Contact forces on a line: energy bounds for AAB, AAC and AABC with masses 6 : 6 : 1

Particles on a continuous line, at zero total momentum, have H = Σpᵢ²/2mᵢ − Σgᵢⱼ δ(xᵢ − xⱼ), with ħ = 1, masses m_A = 6, m_B = 6 and m_C = 1, and couplings g_AA = 0, g_AB = 3, g_AC = 1 and g_BC = 2. Like particles are bosons. Bound the bottom E of the spectrum of AAB, AAC and AABC, and test its stability.

Bounds given as decimals are rounded outwards (lower ones down, upper ones up), and decimal values of ε down. Percentages come from the printed numbers.

Pairs. If the kinetic energy is shared out as Σaᵢⱼpᵢⱼ², with pᵢⱼ conjugate to xᵢ − xⱼ, each attractive pair contributes at least −g²/4a. With μ the reduced mass, the naive a = 1/[2μ(N − 1)], for N particles, drops the pairs' overall motion, and Hall and Post's a = (mᵢ + mⱼ)/(2μΣm) does not. Their optimized version also mixes spectators' momenta into each pᵢⱼ (particles are numbered alphabetically). Percentages are gaps to the best upper bound, relative to its size.
For AAB, the attractive pairs AB get a = 1/12 and E ≥ 2 × (−27) = −54 (93%), or a = 1/9 and E ≥ 2 × (−81/4) = −81/2 (44%). With p₁₃ = (p₁ − p₃)/2 − (19/82)p₂, the shares can be a = 0.1554, rounded down, and E ≥ −28.96 (3.3%).
For AAC, the attractive pairs AC get a = 7/24 and E ≥ 2 × (−6/7) = −12/7 (67%), or a = 49/156 and E ≥ 2 × (−39/49) = −78/49 (55%). With p₁₃ = (p₁ − p₃)/2 + (5/76)p₂, the shares can be a = 0.4418, rounded down, and E ≥ −1.132 (10%).
For AABC, the attractive pairs AB, AC and BC get a = (1/18, 7/36, 7/36) and E ≥ 2 × (−81/2) + 2 × (−9/7) − 36/7 = −621/7 (159%), or a = (2/19, 49/228, 49/228) and E ≥ 2 × (−171/8) + 2 × (−57/49) − 228/49 ≥ −49.73 (45%). With p₁₃ = (p₁ − p₃)/2 − (59/256)p₂ − (27/256)p₄, p₁₄ = (p₁ − p₄)/2 + (421/1029)p₂ + (437/1029)p₃ and p₃₄ = (p₃ − p₄)/2 + (901/2004)(p₁ + p₂), the shares can be a = (0.15389, 0.14656, 0.28479), rounded down, and E ≥ −36.17 (5.6%).

Orderings. Cut space into the orderings of the particles, and split each contact's g into shares y and y′ for the two orderings that meet there. In one ordering, give the particles numbers u that step up by y from left to right. Completing the squares |∂ᵢΨ + 2mᵢuᵢΨ|², with Σmu shifted to 0, absorbs those shares and leaves the energy ε = −2[Σmu² − (Σmu)²/Σm], so E ≥ min ε. One choice is y = g/2. Another is Barta's, 2mᵢuᵢ = −∂ᵢ ln ψ for ψ = exp(−Σκᵢⱼ|xᵢ − xⱼ|) with κ = μg, and then ε is ψ's local energy. Mirror images are counted together.
For AAB, κ = 0 (AA) and 9 (AB).
ordering | ε for y = g/2 | 2mu from ψ | its ε
AAB | −18 | −9, −9, 18 | −81/2
ABA | −54 | −9, 0, 9 | −27/2
Halving is limited by ABA, where u = (0, 3/2, 3) and E ≥ −2[135/2 − 27²/18] = −54 (93%). Barta's choice is limited by AAB, and gives E ≥ −81/2 (44%).
For AAC, κ = 0 (AA) and 6/7 (AC).
ordering | ε for y = g/2 | 2mu from ψ | its ε
AAC | −6/13 | −6/7, −6/7, 12/7 | −78/49
ACA | −6 | −6/7, 0, 6/7 | −6/49
Halving is limited by ACA, where u = (0, 1/2, 1) and E ≥ −2[25/4 − (13/2)²/13] = −6 (485%). Barta's choice is limited by AAC, and gives E ≥ −78/49 (55%).
For AABC, κ = 0 (AA), 9 (AB), 6/7 (AC) and 12/7 (BC).
ordering | ε for y = g/2 | 2mu from ψ | its ε
AABC | −486/19 | −69/7, −69/7, 114/7, 24/7 | −4329/98
AACB | −18 | −69/7, −69/7, 0, 138/7 | −4761/98
ABAC | −1170/19 | −69/7, −12/7, 57/7, 24/7 | −1935/98
ABCA | −1062/19 | −69/7, −12/7, 12/7, 69/7 | −1755/98
ACAB | −738/19 | −69/7, −12/7, −57/7, 138/7 | −4653/98
BAAC | −378/19 | −138/7, 57/7, 57/7, 24/7 | −4833/98
Halving is limited by ABAC, where u = (0, 3/2, 3, 7/2) and E ≥ −2[319/4 − (61/2)²/19] = −1170/19 (80%). Barta's choice is limited by BAAC, and gives E ≥ −4833/98 (44%).

Best shares. Maximizing min ε, with y + y′ ≥ g at each contact, is a convex problem, whose solution is rounded here. The last column compares its multipliers with the orderings' probabilities in the best one-term trial state, each rounded so that they add up to 1. For AAB:
ordering | y | ε | probability
AAB | 0, 1.9 | −28.88 | 0.634 / 0.541
ABA | 1.1, 1.1 | −29.04 | 0.366 / 0.459
So E ≥ −29.04, and with six decimals in y, E ≥ −28.94 (3.2%, 0.04 s).
For AAC:
ordering | y | ε | probability
AAC | 0, 0.78 | −1.124 | 0.783 / 0.667
ACA | 0.22, 0.22 | −1.162 | 0.217 / 0.333
So E ≥ −1.162, and with six decimals in y, E ≥ −1.132 (10%, 0.01 s).
For AABC:
ordering | y | ε | probability
AABC | 0, 1.9, 0.51 | −34.87 | 0.257 / 0.234
AACB | 0, 0.6, 1.49 | −34.97 | 0.052 / 0.044
ABAC | 1.06, 1.1, 0.87 | −35.26 | 0.291 / 0.342
ABCA | 1.21, 1, 0.13 | −34.87 | 0.081 / 0.106
ACAB | 0.06, 0.4, 1.79 | −35.27 | 0.072 / 0.065
BAAC | 1.94, 0, 0.94 | −34.88 | 0.247 / 0.209
So E ≥ −35.27, and with six decimals in y, E ≥ −35.02 (2.2%, 0.03 s).

Upper bounds. The state exp(−Σ c × gap between neighbours) is continuous if each rate c depends only on the two groups that the gap separates, and an ordering then has weight Π1/c, as does its mirror image.
For AAB, ψ has c = 9 (A|AB) and 18 (B|AA), and the weighted mean of its ε gives E ≤ −27. Rates (10, 17) give −27.74, and a sum of six such terms gives −28.04 (0.2 s).
For AAC, ψ has c = 6/7 (A|AC) and 12/7 (C|AA), and the weighted mean of its ε gives E ≤ −6/7. Rates (1.5, 1.5) give −1.000, and a sum of six such terms gives −1.026 (0.2 s).
For AABC, ψ has c = 69/7 (A|ABC), 138/7 (B|AAC), 24/7 (C|AAB), 138/7 (AA|BC) and 81/7 (AB|AC), and the weighted mean of its ε gives E ≤ −33.11. Rates (11, 18, 3.4, 19, 13) give −33.90, and a sum of six such terms gives −34.25 (3.5 s).

Result. The same method bounds the fragments, whose energies are the break-up thresholds. For AAB, −28.94 ≤ E ≤ −28.04. The thresholds obey E(AB) ≥ −27/2 and E(AA) ≥ 0, so AAB is stable by at least 14. For AAC, −1.132 ≤ E ≤ −1.026. The thresholds obey E(AC) ≥ −3/7 and E(AA) ≥ 0, so AAC is stable by at least 0.59. For AABC, −35.02 ≤ E ≤ −34.25. The thresholds obey E(AAB) ≥ −28.94, E(ABC) ≥ −17.19, E(AC) + E(AB) ≥ −13.93 and E(BC) + E(AA) ≥ −1.72, and the rest are no lower than the last, so AABC is stable by at least 5.3.